Temple–Kato bounds from the top down for a hindered plane rotor

(a) A plane rotor has H = −d²/dθ² + V with V = −(1/10) cos θ + cos 2θ, on 2π-periodic functions and in units of its rotational constant. E₀ < E₁ < … are its levels among states odd in θ. Starting from a crude lower bound on E₂, enclose E₁ and then E₀.
(b) As in (a), with V = −cos θ + cos 2θ.
(c) As in (a), with V = −2 cos θ + cos 2θ.

Bounds are rounded outwards (lower ones down, upper ones up), and energy variances are rounded up. Gaps and percentages come from the rounded numbers as printed.

(a) Writing ψ = f(θ) sin θ turns H into −∇² + V on f, where ∇²f = f″ + 2f′ cot θ, with weight sin²θ, and V gains the constant 1. With c = cos θ ∈ [−1, 1] and the constant 1 included, V = 2c² − c/10.

Without V, level n is n(n + 2). Since
  V + 1/8 = 2c² − c/10 + 1/8 = 2c² + (1/8 − c/10) ≥ 0
min–max gives E₂ ≥ 8 − 1/8 = 63/8.

Write η for a state's mean energy and σ² for its variance. For χ = c, (H − 4)χ = 2c³ − c²/10 − c. Averaging over the normalized measure, ⟨cⁿ⁺²⟩/⟨cⁿ⟩ = (n + 1)/(n + 4) and odd moments vanish, so ⟨c²⟩ = 1/4, ⟨c⁴⟩ = 1/8 and ⟨c⁶⟩ = 5/64. Then
  ‖χ‖² = ⟨c²⟩ = 1/4
  (χ, (H − 4)χ) = ⟨2c⁴ − c³/10 − c²⟩ = 1/4 − 1/4 = 0
  ‖(H − 4)χ‖² = ⟨4c⁶ − 2c⁵/5 − 399c⁴/100 + c³/5 + c²⟩ = 5/16 − 399/800 + 1/4 = 51/800
so η₁ = 4 and σ₁² = (51/800)/(1/4) = 51/200. As (H − E₁)(H − 63/8) ≥ 0, E₁ ≥ 4 − (51/200)/(63/8 − 4) = 3049/775 > 3.934.

Now E₁ ≥ 19/5 serves in Temple's inequality for the lowest level. For f = 1, Hf = 2c² − c/10. With the same moments,
  (f, Hf) = ⟨2c² − c/10⟩ = 1/2
  ‖Hf‖² = ⟨4c⁴ − 2c³/5 + c²/100⟩ = 1/2 + 1/400 = 201/400
so η = 1/2 and σ² = 201/400 − (1/2)² = 101/400. Thus E₀ ≥ 1/2 − (101/400)/(19/5 − 1/2) = 559/1320 > 0.423.

Since E₀ ≤ 1/2, also (H − 1/2)(H − E₁) ≥ 0, and χ gives Kato's E₁ ≤ 4 + (51/200)/(4 − 1/2) = 2851/700 < 4.073.

So 0.423 ≤ E₀ ≤ 0.500, a gap of 5.2% of the height above the bottom of the well (1.47). Numerically (uncertified) E₀ ≈ 0.4700. On the same scale the lower bound misses it by 3.2%, and the upper by 2.0%. The interval 3.934 ≤ E₁ ≤ 4.073, around the numerical 3.9793, is 4.0% of the numerical spacing.

(b) With c = cos θ ∈ [−1, 1] and the constant 1 included, V = 2c² − c.

Without V, level n is n(n + 2). Since
  V + 1/8 = 2c² − c + 1/8 = 2(c − 1/4)² ≥ 0
min–max gives E₂ ≥ 8 − 1/8 = 63/8.

For χ = −1/6 + c + c²/3, (H − 4)χ = 2c⁴/3 + 5c³/3 − 5c/6. Averaging over the normalized measure, ⟨cⁿ⁺²⟩/⟨cⁿ⟩ = (n + 1)/(n + 4) and odd moments vanish, so ⟨c²⟩ = 1/4, ⟨c⁴⟩ = 1/8, ⟨c⁶⟩ = 5/64 and ⟨c⁸⟩ = 7/128. Then
  ‖χ‖² = ⟨c⁴/9 + 2c³/3 + 8c²/9 − c/3 + 1/36⟩ = 1/72 + 2/9 + 1/36 = 19/72
  (χ, (H − 4)χ) = ⟨2c⁶/9 + 11c⁵/9 + 14c⁴/9 − 5c³/9 − 5c²/6 + 5c/36⟩ = 5/288 + 7/36 − 5/24 = 1/288
  ‖(H − 4)χ‖² = ⟨4c⁸/9 + 20c⁷/9 + 25c⁶/9 − 10c⁵/9 − 25c⁴/9 + 25c²/36⟩ = 7/288 + 125/576 − 25/72 + 25/144 = 13/192
so η₁ = 4 + (1/288)/(19/72) = 305/76 and σ₁² = (13/192)/(19/72) − (1/76)² = 1481/5776. As (H − E₁)(H − 63/8) ≥ 0, E₁ ≥ 305/76 − (1481/5776)/(63/8 − 305/76) = 9267/2348 > 3.9467.

Now E₁ ≥ 23/6 serves in Temple's inequality for the lowest level. For f = 1 + c/4 − c²/6, Hf = −c⁴/3 + 2c³/3 + 5c²/12 − c/4 + 1/3. With the same moments,
  ‖f‖² = ⟨c⁴/36 − c³/12 − 13c²/48 + c/2 + 1⟩ = 1/288 − 13/192 + 1 = 539/576
  (f, Hf) = ⟨c⁶/18 − 7c⁵/36 − 17c⁴/72 + 13c³/16 + 43c²/144 − c/6 + 1/3⟩ = 5/1152 − 17/576 + 43/576 + 1/3 = 49/128
  ‖Hf‖² = ⟨c⁸/9 − 4c⁷/9 + c⁶/6 + 13c⁵/18 − 55c⁴/144 + 17c³/72 + 49c²/144 − c/6 + 1/9⟩ = 7/1152 + 5/384 − 55/1152 + 49/576 + 1/9 = 193/1152
so η = (49/128)/(539/576) = 9/22 and σ² = (193/1152)/(539/576) − (9/22)² = 277/23716. Thus E₀ ≥ 9/22 − (277/23716)/(23/6 − 9/22) = 8985/22148 > 0.4056.

Since E₀ ≤ 9/22, also (H − 9/22)(H − E₁) ≥ 0, and χ gives Kato's E₁ ≤ 305/76 + (1481/5776)/(305/76 − 9/22) = 12306/3013 < 4.0844.

So 0.4056 ≤ E₀ ≤ 0.4091, a gap of 0.23% of the height above the bottom of the well (1.53). Numerically (uncertified) E₀ ≈ 0.40810. On the same scale the lower bound misses it by 0.16%, and the upper by 0.065%. The interval 3.9467 ≤ E₁ ≤ 4.0844, around the numerical 3.99059, is 3.8% of the numerical spacing.

(c) With c = cos θ ∈ [−1, 1] and the constant 1 included, V = 2c² − 2c.

Without V, level n is n(n + 2). Since
  V + 1/2 = 2c² − 2c + 1/2 = 2(c − 1/2)² ≥ 0
min–max gives E₂ ≥ 8 − 1/2 = 15/2.

For χ = −1/4 + c + c²/2, (H − 4)χ = c⁴ + c³ − c²/2 − c/2. Averaging over the normalized measure, ⟨cⁿ⁺²⟩/⟨cⁿ⟩ = (n + 1)/(n + 4) and odd moments vanish, so ⟨c²⟩ = 1/4, ⟨c⁴⟩ = 1/8, ⟨c⁶⟩ = 5/64 and ⟨c⁸⟩ = 7/128. Then
  ‖χ‖² = ⟨c⁴/4 + c³ + 3c²/4 − c/2 + 1/16⟩ = 1/32 + 3/16 + 1/16 = 9/32
  (χ, (H − 4)χ) = ⟨c⁶/2 + 3c⁵/2 + c⁴/2 − c³ − 3c²/8 + c/8⟩ = 5/128 + 1/16 − 3/32 = 1/128
  ‖(H − 4)χ‖² = ⟨c⁸ + 2c⁷ − 2c⁵ − 3c⁴/4 + c³/2 + c²/4⟩ = 7/128 − 3/32 + 1/16 = 3/128
so η₁ = 4 + (1/128)/(9/32) = 145/36 and σ₁² = (3/128)/(9/32) − (1/36)² = 107/1296. As (H − E₁)(H − 15/2) ≥ 0, E₁ ≥ 145/36 − (107/1296)/(15/2 − 145/36) = 1001/250 = 4.004.

Now E₁ ≥ 4 serves in Temple's inequality for the lowest level. For f = 1 + c/2 − c²/8, Hf = −c⁴/4 + 5c³/4 − c/2 + 1/4. With the same moments,
  ‖f‖² = ⟨c⁴/64 − c³/8 + c + 1⟩ = 1/512 + 1 = 513/512
  (f, Hf) = ⟨c⁶/32 − 9c⁵/32 + 3c⁴/8 + 21c³/16 − 9c²/32 − 3c/8 + 1/4⟩ = 5/2048 + 3/64 − 9/128 + 1/4 = 469/2048
  ‖Hf‖² = ⟨c⁸/16 − 5c⁷/8 + 25c⁶/16 + c⁵/4 − 11c⁴/8 + 5c³/8 + c²/4 − c/4 + 1/16⟩ = 7/2048 + 125/1024 − 11/64 + 1/16 + 1/16 = 161/2048
so η = (469/2048)/(513/512) = 469/2052 and σ² = (161/2048)/(513/512) − (469/2052)² < 0.0263. Thus E₀ ≥ 469/2052 − 0.0263/(4 − 469/2052) > 0.2215.

Since E₀ ≤ 469/2052, also (H − 469/2052)(H − E₁) ≥ 0, and χ gives Kato's E₁ ≤ 145/36 + (107/1296)/(145/36 − 469/2052) < 4.0496.

So 0.2215 ≤ E₀ ≤ 0.2286, a gap of 0.41% of the height above the bottom of the well (1.73). Numerically (uncertified) E₀ ≈ 0.22691. On the same scale the lower bound misses it by 0.31%, and the upper by 0.098%. The interval 4.0040 ≤ E₁ ≤ 4.0496, around the numerical 4.01878, is 1.2% of the numerical spacing.